Critical couplings of the finite-range well √r (1 − r)², from Birman–Schwinger traces

In the continuum in three dimensions, H = −∇² − g v(r) (ħ = 1, mass ½), with v(r) = √r (1 − r)² for r < 1 and v = 0 beyond. Bound states with ℓ = 0 appear at couplings g₁ < g₂ < …. Bound the first two from the sums Tₙ = Σⱼ gⱼ⁻ⁿ, then repeat for ℓ = 1 and for ℓ = 2.

Bounds are rounded outwards (lower ones down, upper ones up). Percentages come from the printed numbers.

At zero energy the radial function is f, with f″ + 2f′/r = −g v f and f(0) = 1. It joins 1/r at r = 1 when the Jost function D(g) = f(1) + f′(1) vanishes. In f = Σ(−g)ⁿfₙ, with f₀ = 1, the step from v fₙ to fₙ₊₁ turns r^p into r^(p+2)/((p + 2)(p + 3)). With D = Σ(−g)ⁿdₙ, so that dₙ₊₁ = ∫₀¹ r v fₙ dr:

v f₀ = √r − 2r^(3/2) + r^(5/2)
f₁ = 4r^(5/2)/35 − 8r^(7/2)/63 + 4r^(9/2)/99
d₁ = 2/5 − 4/7 + 2/9 = 16/315 ≈ 0.05079365
v f₁ = 4r³/35 − 16r⁴/45 + 472r⁵/1155 − 16r⁶/77 + 4r⁷/99
f₂ = 2r⁵/525 − 8r⁶/945 + 59r⁷/8085 − 2r⁸/693 + 2r⁹/4455
d₂ = 4/175 − 8/135 + 472/8085 − 2/77 + 4/891 = 538/1091475 ≈ 0.0004929110
d₃ ≈ 1.973086×10⁻⁶, d₄ ≈ 4.289931×10⁻⁹, d₅ ≈ 5.849579×10⁻¹²

Decimals are shown rounded, and later steps use unrounded values. D is the determinant Π(1 − g/gⱼ) of a positive kernel, so T₁ = d₁, T₂ = d₁T₁ − 2d₂, and so on by Newton's identities:

T₂ = 256/99225 − 1076/1091475 = 116/72765 ≈ 0.001594173
T₃ = 1856/22920975 − 8608/343814625 + 3023792/510839769825 ≈ 0.00006185638
T₄ ≈ 3.141911×10⁻⁶ − 7.857854×10⁻⁷ + 1.002202×10⁻⁷ − 1.715972×10⁻⁸ ≈ 2.439186×10⁻⁶
T₅ ≈ 9.636228×10⁻⁸

Positivity means Tₙ^(−1/n) < g₁ < Tₙ₋₁/Tₙ. By Bonferroni's inequalities, the first zero of D cut off at order n is a lower bound for odd n and an upper one for even n. A validated node count gives 25.3059151 < g₁ < 25.3059152, and brackets give each printed bound's relative error, from the middle of that interval.

n | Tₙ^(−1/n) | Tₙ₋₁/Tₙ | zero at order n
1 | 19.6 (23%) | none | 19.6 (23%)
2 | 25.04 (1.1%) | 31.9 (26%) | 26.6 (5.1%)
3 | 25.285 (0.083%) | 25.78 (1.9%) | 25.248 (0.23%)
4 | 25.3039 (0.0080%) | 25.360 (0.21%) | 25.3080 (0.0082%)
5 | 25.30571 (0.00081%) | 25.3127 (0.027%) | 25.305867 (0.00019%)

Four traces also define a 2×2 Ritz problem, (T₁ − gT₂)(T₃ − gT₄) = (T₂ − gT₃)², or g² − 406.0369g + 9643.297 = 0. Its roots G₁ ≈ 25.330 and G₂ ≈ 380.71 give g₁ ≤ 25.330, 2.2 times closer than T₃/T₄, and g₂ ≤ 381. Taking G₂⁻⁴ ≈ 4.76×10⁻¹¹ out of T₄ raises that trace's bound from 25.30397 to g₁ ≥ 25.30409, which removes 6.2% of its error. Taking G₁⁻² ≈ 0.0015586 out of T₂ gives g₂ ≥ 167, which is 13% below the node count's g₂ ≈ 192.22.

For ℓ = 1, the divisor is (p + 2)(p + 5) and D = f(1) + f′(1)/3:
v f₀ = √r − 2r^(3/2) + r^(5/2)
f₁ = 4r^(5/2)/55 − 8r^(7/2)/91 + 4r^(9/2)/135
d₁ = 2/15 − 4/21 + 2/27 = 16/945 ≈ 0.01693122
v f₁ = 4r³/55 − 1168r⁴/5005 + 37592r⁵/135135 − 1808r⁶/12285 + 4r⁷/135
f₂ = r⁵/550 − 584r⁶/135135 + 18796r⁷/4729725 − 226r⁸/135135 + r⁹/3645
d₂ = 4/825 − 584/45045 + 37592/2837835 − 226/36855 + 4/3645 = 12214/127702575 ≈ 0.00009564412
d₃ ≈ 2.685754×10⁻⁷, d₄ ≈ 4.496996×10⁻¹⁰
T₂ = 256/893025 − 24428/127702575 = 116/1216215 ≈ 0.00009537787
T₃ = 1856/1149323175 − 195424/120678933375 + 144470552/179304759208575 ≈ 8.012184×10⁻⁷
T₄ ≈ 1.3565603×10⁻⁸ − 9.122332×10⁻⁹ + 4.547309×10⁻⁹ − 1.798799×10⁻⁹ ≈ 7.191781×10⁻⁹
Then g² − 1030.949g + 101593.4 = 0, so 108.59 ≤ g₁ ≤ 110.4 and, from T₂, 274 ≤ g₂ ≤ 921.

For ℓ = 2, the divisor is (p + 2)(p + 7) and D = f(1) + f′(1)/5:
v f₀ = √r − 2r^(3/2) + r^(5/2)
f₁ = 4r^(5/2)/75 − 8r^(7/2)/119 + 4r^(9/2)/171
d₁ = 2/25 − 4/35 + 2/45 = 16/1575 ≈ 0.01015873
v f₁ = 4r³/75 − 1552r⁴/8925 + 107432r⁵/508725 − 2320r⁶/20349 + 4r⁷/171
f₂ = 2r⁵/1875 − 776r⁶/294525 + 26858r⁷/10683225 − 290r⁸/264537 + 2r⁹/10773
d₂ = 4/1875 − 776/133875 + 107432/17805375 − 58/20349 + 4/7695 = 32146/801241875 ≈ 0.00004012022
d₃ ≈ 8.590159×10⁻⁸, d₄ ≈ 1.158629×10⁻¹⁰
T₂ = 256/2480625 − 64292/801241875 = 292/12718125 ≈ 0.00002295936
T₃ ≈ 2.33237935×10⁻⁷ − 4.07570485×10⁻⁷ + 2.57704780×10⁻⁷ ≈ 8.337223×10⁻⁸
T₄ ≈ 8.4695598×10⁻¹⁰ − 9.2113453×10⁻¹⁰ + 8.7265111×10⁻¹⁰ − 4.6345173×10⁻¹⁰ ≈ 3.350208×10⁻¹⁰
Then g² − 2009.911g + 431649.1 = 0, so 233.7 ≤ g₁ ≤ 244.6 and, from T₃, 405 ≤ g₂ ≤ 1766.

In these two cases node counts give g₁ ≈ 108.85 and 235.80, and g₂ ≈ 352.74 and 555.60, so g₂/g₁ goes from 7.60 to 3.24 and 2.36. Bargmann's 1/T₁ now falls short of g₁ by 46% and 58%, and T₂^(−1/2) by 5.9% and 11%. These intervals don't order the second ℓ = 0 level and the first ℓ = 2 level, which the node count puts at g ≈ 192.22 and 235.80.